Binary alloy on the A15 lattice, with V₁, V₂, V₃, V₆, ε_A and ε_B

The infinite A15 lattice has sites (0,0,0), (2,2,2) of type A and (0,2,−1), (2,−1,0), (2,1,0), (0,2,1), (−1,0,2), (1,0,2) of type B, repeated with periods (4,0,0), (0,4,0) and (0,0,4), with metric R² = x² + y² + z². Each site has an occupation n = 0 or 1, and H = Σ V nᵢnⱼ, counting each pair once, with couplings labelled by symmetry class. A solute atom also costs ε_A on type A and ε_B on type B. A solute atom has n = 1, and a host atom n = 0.

class | R² | example | pairs per site
1 | 4 | (2,−1,0) to (2,1,0), B–B | 3/4
2 | 5 | (0,0,0) to (2,1,0), A–B | 3
3 | 6 | (2,1,0) to (0,2,1), B–B | 3
6 | 14 | (−2,1,0) to (1,0,2), B–B | 6

Bound the least energy per site E₀ at each concentration θ from 0 to 1, for (V₁, V₂, V₃, V₆, ε_A, ε_B) = (4, 3, 3, 1, 0, 4) and (3, −3, 2, 3, 3, 0).

With spatial averages θ = ⟨n⟩ and P = ⟨nᵢnⱼ⟩, the energy per site is E = (3/4)V₁P₁ + 3V₂P₂ + 3V₃P₃ + 6V₆P₆ + (1/4)ε_A θ_A + (3/4)ε_B θ_B. An inequality that holds in every state of a small cluster can be averaged over all the cluster's symmetry images. That makes it a linear constraint on these moments in any configuration, periodic or not. Below, a, b, c, … are the values on a cluster's sites, in order, and brackets give the classes of their pairs. Coexisting domains of two structures attain the chord between their points (θ, E). Kanamori's method proves a chord to be E₀ by writing E minus the chord as a sum of nonnegative terms. Overall θ = (θ_A + 3θ_B)/4.

For (4, 3, 3, 1, 0, 4), E = 3θ_B + 3P₁ + 9P₂ + 9P₃ + 6P₆. A search of periodic cells suggests these structures, with moments (θ_A, θ_B, P₁, P₂, P₃, P₆):
I: the pure host; (0, 0, 0, 0, 0, 0); θ = 0, E = 0
II: solute atoms on type A and host atoms on type B; (1, 0, 0, 0, 0, 0); θ = 1/4, E = 0
III: solute atoms only at (0,0,0), (3,0,2), (2,2,2), with periods (4,0,0), (0,4,0), (0,0,4) (8-site cell, space group P-4m2); (1, 1/6, 0, 1/6, 0, 0); θ = 3/8, E = 2
IV: solute atoms only where y + z ≡ 0 mod 2 (8-site cell, space group P4₂/mmc); (1, 1/3, 1/3, 1/3, 0, 0); θ = 1/2, E = 5
V: host atoms only at (2,1,0), (0,2,1), (0,2,3), with periods (4,0,0), (0,4,0), (0,0,4) (8-site cell, space group Pmm2); (1, 1/2, 1/3, 1/2, 1/6, 1/6); θ = 5/8, E = 19/2
VI: host atoms only where z ≡ 1 mod 2 (8-site cell, space group P4₂/mmc); (1, 2/3, 2/3, 2/3, 1/3, 1/3); θ = 3/4, E = 15
VII: host atoms only where x ≡ 3 mod 4 (8-site cell, space group P-4m2); (1, 5/6, 2/3, 5/6, 2/3, 2/3); θ = 7/8, E = 22
VIII: the pure solute; (1, 1, 1, 1, 1, 1); θ = 1, E = 30

Chord I–II is exact, as E = 3θ_B + 3P₁ + 9P₂ + 9P₃ + 6P₆ ≥ 0.
On the tetrahedron a (0,0,0), b (2,1,0), c (0,2,1), d (1,0,2) [types ABBB; ab, ac, ad in class 2; bc, bd, cd in 3], the integer N = a+b+c+d has ⟨N⟩ = θ_A + 3θ_B and ⟨N²⟩ = θ_A + 3θ_B + 6P₂ + 6P₃, so (N−1)(N−2) ≥ 0 gives L₁ = 1 − θ_A − 3θ_B + 3P₂ + 3P₃ ≥ 0.
Chord II–III is exact, as E − (16θ − 4) = 3L₁ + (1 − θ_A) + 3P₁ + 6P₆ ≥ 0.
On (0,0,0), (2,1,0) [types AB; in class 2], L₂ = ⟨(1−a)(1−b)⟩ = 1 − θ_A − θ_B + P₂ ≥ 0.
On the triangle a (0,0,0), b (2,1,0), c (0,2,1) [types ABB; ab, ac in 2; bc in 3], (a+b+c−1)(a+b+c−2) ≥ 0 gives L₃ = 1 − θ_A − 2θ_B + 2P₂ + P₃ ≥ 0.
On a (0,2,−1), b (2,−1,0), c (2,1,0), d (0,2,1), e (−1,0,2), f (1,0,2) [types BBBBBB; ad, bc, ef in 1; ac, bf, cd, cf, de, df in 3; ab, ae, af, bd, be, ce in 6], N = a+b+c+d+e+f has ⟨N⟩ = 6θ_B and ⟨N²⟩ = 6θ_B + 6P₁ + 12P₃ + 12P₆, so (N−1)(N−2) ≥ 0 gives L₄ = 1 − 6θ_B + 3P₁ + 6P₃ + 6P₆ ≥ 0.
Chord III–IV is exact, as E − (24θ − 7) = 3L₂ + 3L₃ + L₄ ≥ 0.
On (2,1,0), (0,2,1), (1,0,2) [types BBB; all pairs in class 3], (a+b+c−1)(a+b+c−2) ≥ 0 gives L₅ = 1 − 3θ_B + 3P₃ ≥ 0.
On the sites of L₄, N = a+b+c+d+e+f has ⟨N⟩ = 6θ_B and ⟨N²⟩ = 6θ_B + 6P₁ + 12P₃ + 12P₆, so (N−2)(N−3) ≥ 0 gives L₆ = 1 − 4θ_B + P₁ + 2P₃ + 2P₆ ≥ 0.
Chord IV–V is exact, as E − (36θ − 13) = 9L₂ + L₅ + 3L₆ ≥ 0.
On the sites of L₄, N = a+b+c+d+e+f has ⟨N⟩ = 6θ_B and ⟨N²⟩ = 6θ_B + 6P₁ + 12P₃ + 12P₆, so (N−3)(N−4) ≥ 0 gives L₇ = 2 − 6θ_B + P₁ + 2P₃ + 2P₆ ≥ 0.
Chord V–VI is exact, as E − (44θ − 18) = 9L₂ + L₅ + 3L₇ + 2(1 − θ_A) ≥ 0.
On (2,1,0), (0,2,1) [types BB; in class 3], L₈ = ⟨(1−a)(1−b)⟩ = 1 − 2θ_B + P₃ ≥ 0.
On the sites of L₄, N = a+b+c+d+e+f has ⟨N⟩ = 6θ_B and ⟨N²⟩ = 6θ_B + 6P₁ + 12P₃ + 12P₆, so (N−4)(N−5) ≥ 0 gives L₉ = 10 − 24θ_B + 3P₁ + 6P₃ + 6P₆ ≥ 0.
Chord VI–VII is exact, as E − (56θ − 27) = 9L₂ + 3L₈ + L₉ + 5(1 − θ_A) ≥ 0.
On (−2,1,0), (1,0,2) [types BB; in class 6], L₁₀ = ⟨(1−a)(1−b)⟩ = 1 − 2θ_B + P₆ ≥ 0.
On (2,−1,0), (2,1,0) [types BB; in class 1], L₁₁ = ⟨(1−a)(1−b)⟩ = 1 − 2θ_B + P₁ ≥ 0.
Chord VII–VIII is exact, as E − (64θ − 34) = 9L₂ + 9L₈ + 6L₁₀ + 3L₁₁ + 7(1 − θ_A) ≥ 0.

The formation energies E − 30θ are −15/2 (II), −37/4 (III), −10 (IV), −37/4 (V), −15/2 (VI) and −17/4 (VII). A linear program at fixed θ also bounds E₀, starting from the range that the one-site moments leave each term alone (Fréchet's inequalities). The table gives its bound at the θ of II, III, IV, V, VI and VII as larger clusters are admitted, and the worst gap there, relative to the 13/4 by which IV beats a random arrangement with the same θ, which has E = 33/4.

θ | 1/4 | 3/8 | 1/2 | 5/8 | 3/4 | 7/8 | gap
each term alone (Fréchet) | 0 | 3/4 | 3/2 | 6 | 14 | 22 | 108%
plus L on ≤ 3 sites | 0 | 7/4 | 4 | 15/2 | 14 | 22 | 62%
plus L on ≤ 4 sites | 0 | 2 | 4 | 15/2 | 14 | 22 | 62%
plus L on ≤ 6 sites | 0 | 2 | 5 | 19/2 | 15 | 22 | 0

For (3, −3, 2, 3, 3, 0), E = (3/4)θ_A + (9/4)P₁ − 9P₂ + 6P₃ + 18P₆. The candidates are:
I: θ = 0, E = 0
IV: θ = 1/2, E = −3/2
V: θ = 5/8, E = 1
VI: θ = 3/4, E = 17/4
VII: θ = 7/8, E = 43/4
VIII: θ = 1, E = 18

On the sites of L₁₁, L₁₂ = ⟨a(1−b)⟩ = θ_B − P₁ ≥ 0.
On the sites of L₂, L₁₃ = ⟨b(1−a)⟩ = θ_B − P₂ ≥ 0.
On a (0,2,−1), b (2,−1,0), c (0,0,0), d (2,1,0), e (0,2,1), f (−1,0,2) [types BBABBB; ae, bd in 1; ac, bc, cd, ce, cf in 2; ad, de, ef in 3; ab, af, be, bf, df in 6], N = a+b−c+d+e+f has ⟨N⟩ = −θ_A + 5θ_B and ⟨N²⟩ = θ_A + 5θ_B + 4P₁ − 10P₂ + 6P₃ + 10P₆, so N(N−1) ≥ 0 gives L₁₄ = θ_A + 2P₁ − 5P₂ + 3P₃ + 5P₆ ≥ 0.
Chord I–IV is exact, as E + 3θ = (3/4)L₁₂ + (3/2)L₁₃ + (3/2)L₁₄ + (3/2)P₃ + (21/2)P₆ ≥ 0.
On (0,2,−1), (−2,−1,0), (1,0,2) [types BBB; all pairs in class 6], (a+b+c−1)(a+b+c−2) ≥ 0 gives L₁₅ = 1 − 3θ_B + 3P₆ ≥ 0.
Chord IV–V is exact, as E − (20θ − 23/2) = (1/2)L₅ + (9/4)L₆ + 9L₁₃ + (9/2)L₁₅ + (17/4)(1 − θ_A) ≥ 0.
Chord V–VI is exact, as E − (26θ − 61/4) = (1/2)L₅ + (9/4)L₇ + 9L₁₃ + (9/2)L₁₅ + (23/4)(1 − θ_A) ≥ 0.
Chord VI–VII is exact, as E − (52θ − 139/4) = (3/2)L₈ + (3/4)L₉ + (27/2)L₁₀ + 9L₁₃ + (49/4)(1 − θ_A) ≥ 0.
Chord VII–VIII is exact, as E − (58θ − 40) = 6L₈ + 18L₁₀ + (9/4)L₁₁ + 9L₁₃ + (55/4)(1 − θ_A) ≥ 0.
The formation energies E − 18θ are −21/2 (IV), −41/4 (V), −37/4 (VI) and −5 (VII). At θ = 5/8 the linear program's bound, with Fréchet's inequalities always kept, drops from 1 to 7/8 without L₅ and −9/8 without L₁₅. No other single L matters there.

The searches whose results were kept took 1 s.